Anharmonic zero-point energy of the dibromofluoromethyl radical

In dimensionless normal coordinates q ∈ ℝ⁶, without rotational and Coriolis terms, model the dibromofluoromethyl radical (SMILES F[C](Br)Br) by H = Σωᵢ(pᵢ² + qᵢ²)/2 + V₃ + V₄ + 0.15Σqᵢ⁶, with pᵢ = −i∂ᵢ. In cm⁻¹, ω₁ = 1145 (C–F stretch), ω₂ = 781 (C–Br stretch), ω₃ = 471 (mixed), ω₄ = 372 (bend), ω₅ = 306 (bend) and ω₆ = 171 (bend), and

V₃ = −81q₁³ + 14(q₁²q₃ + q₁q₅²) + 47q₁q₂² + 46q₁q₃² + 30q₁q₃q₄ + 64q₂²q₃ − 29(q₂²q₄ + q₃²q₄) − 12(q₂²q₆ + q₃²q₆) − 40q₂q₃q₅ + 21q₂q₄q₅ − 15q₃³ − 14q₄q₅²,
V₄ = 7.4q₁⁴ − 6.9q₁²q₂² − 13q₁²q₂q₅ − 9.9q₁²q₃² − 11q₁²q₃q₄ − 3.7q₁²q₄² − 6q₁²q₅² + 1.4q₂⁴ + 4.4q₂²q₃² + q₂²q₄² + 2.1q₂²q₅² − 0.82q₂²q₆² − 1.1q₃⁴ + 3q₃²q₅² + 0.46q₃²q₆² + 1.2q₄²q₅² + 0.21q₄²q₆² − 0.59q₅²q₆² + 0.1q₆⁴.

These are the leading terms, rounded, of a fit to B3LYP/def2-TZVPP gradients, and the sextic wall is added by hand. Bound the lowest eigenvalue E. All claims are about this model, not about experiment.

Bounds, including any figure marked "at least", are rounded outwards (lower ones down, upper ones up), and the threshold for t is rounded up. Widths and percentages come from the printed numbers.

The wall is needed. Without it, the potential along q = t(0, 0, 1, 0, 0, 0) is 235.5t² − 15t³ − 1.1t⁴, negative beyond t = 9.33, so a wave packet moved out there has arbitrarily low energy.

The harmonic ground state has energy 1623, plus ¾(7.4 + 1.4 − 1.1 + 0.1) + ¼(−6.9 − 9.9 − 3.7 − 6 + 4.4 + 1 + 2.1 − 0.82 + 3 + 0.46 + 1.2 + 0.21 − 0.59) = 1.965 from V₄ and 1.6875 from the wall. So E ≤ 1626.6525. At second order, V₃'s mean slopes lower this by 68²/2290 + 16.5²/942 + 36²/744 + 12²/342 = 4.471, and its three-quantum states by 3.153 (1.433 from q₁³). The result, 1619.029, is no bound.

For polynomials Wᵢ(q), ‖(∂ᵢ + Wᵢ)ψ‖² ≥ 0 says that pᵢ² ≥ ∂ᵢWᵢ − Wᵢ². So E ≥ L if the potential plus Σωᵢ(∂ᵢWᵢ − Wᵢ²)/2 − L is a sum of squares. A semidefinite program finds W and Gram matrices of sizes 50 and 34, which are then made exact and checked. The slack is the distance from L to the best upper bound, 1619.101, relative to the 7.55 by which the harmonic state lies above that.

terms in Wᵢ | coefficients | L | slack | time
linear | 24 | 1154.7 | 6150% | 1.0 s
linear, and qᵢ², qᵢ³ | 34 | 1450.8 | 2230% | 900 ms
any quadratic (without qᵢ³) | 92 | 1459.1 | 2120% | 1.1 s
cubic in qᵢ and one other mode | 132 | 1593.4 | 340% | 1.2 s
any cubic | 268 | 1618.14 | 13% | 3.1 s

Ritz's method gives E ≤ 1622.21 with up to 2 quanta (28 states), 1619.118 with up to 4 quanta (210 states), 1619.102 with up to 6 quanta (924 states) and 1619.101 with up to 10 quanta (8008 states).

The last certificate's largest terms are

W₁ ≈ 0.996q₁ − 0.07q₁² − 0.046 + 0.021q₃²
W₂ ≈ 1.002q₂ + 0.063q₂q₃ + 0.035q₁q₂ − 0.029q₂q₄
W₃ ≈ 0.996q₃ + 0.048q₁q₃ − 0.046q₃q₄ − 0.032q₃²
W₄ ≈ q₄ − 0.073 − 0.021q₃² + 0.018q₁q₃
W₅ ≈ q₅ − 0.028q₄q₅ − 0.027q₂q₃ + 0.017q₁q₅
W₆ ≈ 1.003q₆ − 0.06 − 0.013q₃² − 0.007q₂²

To first order, −81q₁³ calls for 3·(−81)/3435 = −0.071 as the coefficient of q₁² in W₁; the optimum has −0.070. The dual program is a relaxation: it minimizes the energy over moments of q that obey just these inequalities. The next table gives the fall in L when one Wᵢ alone is kept linear, and uncertified moments for linear W / cubic W / the best Ritz state.

mode | loss | ⟨q⟩ | ⟨q²⟩ | ⟨q⁴⟩
1 (1145) | 92 | −0.030 / 0.059 / 0.059 | 0.685 / 0.512 / 0.511 | 18.15 / 0.75 / 0.79
2 (781) | 24 | 0 | 0.679 / 0.502 / 0.502 | 11.72 / 0.75 / 0.75
3 (471) | 33 | 0.027 / −0.034 / −0.034 | 0.962 / 0.510 / 0.509 | 25.70 / 0.80 / 0.78
4 (372) | 0.38 | 0.116 / 0.097 / 0.097 | 0.834 / 0.511 / 0.509 | 13.45 / 0.78 / 0.78
5 (306) | 0.21 | 0 | 0.684 / 0.501 / 0.500 | 11.44 / 0.75 / 0.75
6 (171) | 0.23 | 0.106 / 0.070 / 0.070 | 0.655 / 0.503 / 0.501 | 1.57 / 0.76 / 0.75

Of the first row's slack, the second row (one-mode terms) removes 64%, and the fourth (those and pairs of modes) 94%. For this model of the dibromofluoromethyl radical, 1618.14 ≤ E ≤ 1619.101, a width of 0.059% of E. The harmonic value 1623 is too high by at least 3.8, and the second-order one is not excluded. With the wall raised from 0.15, the same methods give [1620.3, 1622.6] (width 2.3) at 0.45 and [1627.3, 1633.6] (width 6.3) at 1.5.

Gaps and ratios use the printed bounds unless stated. Intermediate decimals and uncertified values are each rounded from full precision, but the second-order result uses the printed terms. The final lower bound is the row 'any cubic', and needs its whole certificate, not just the terms printed.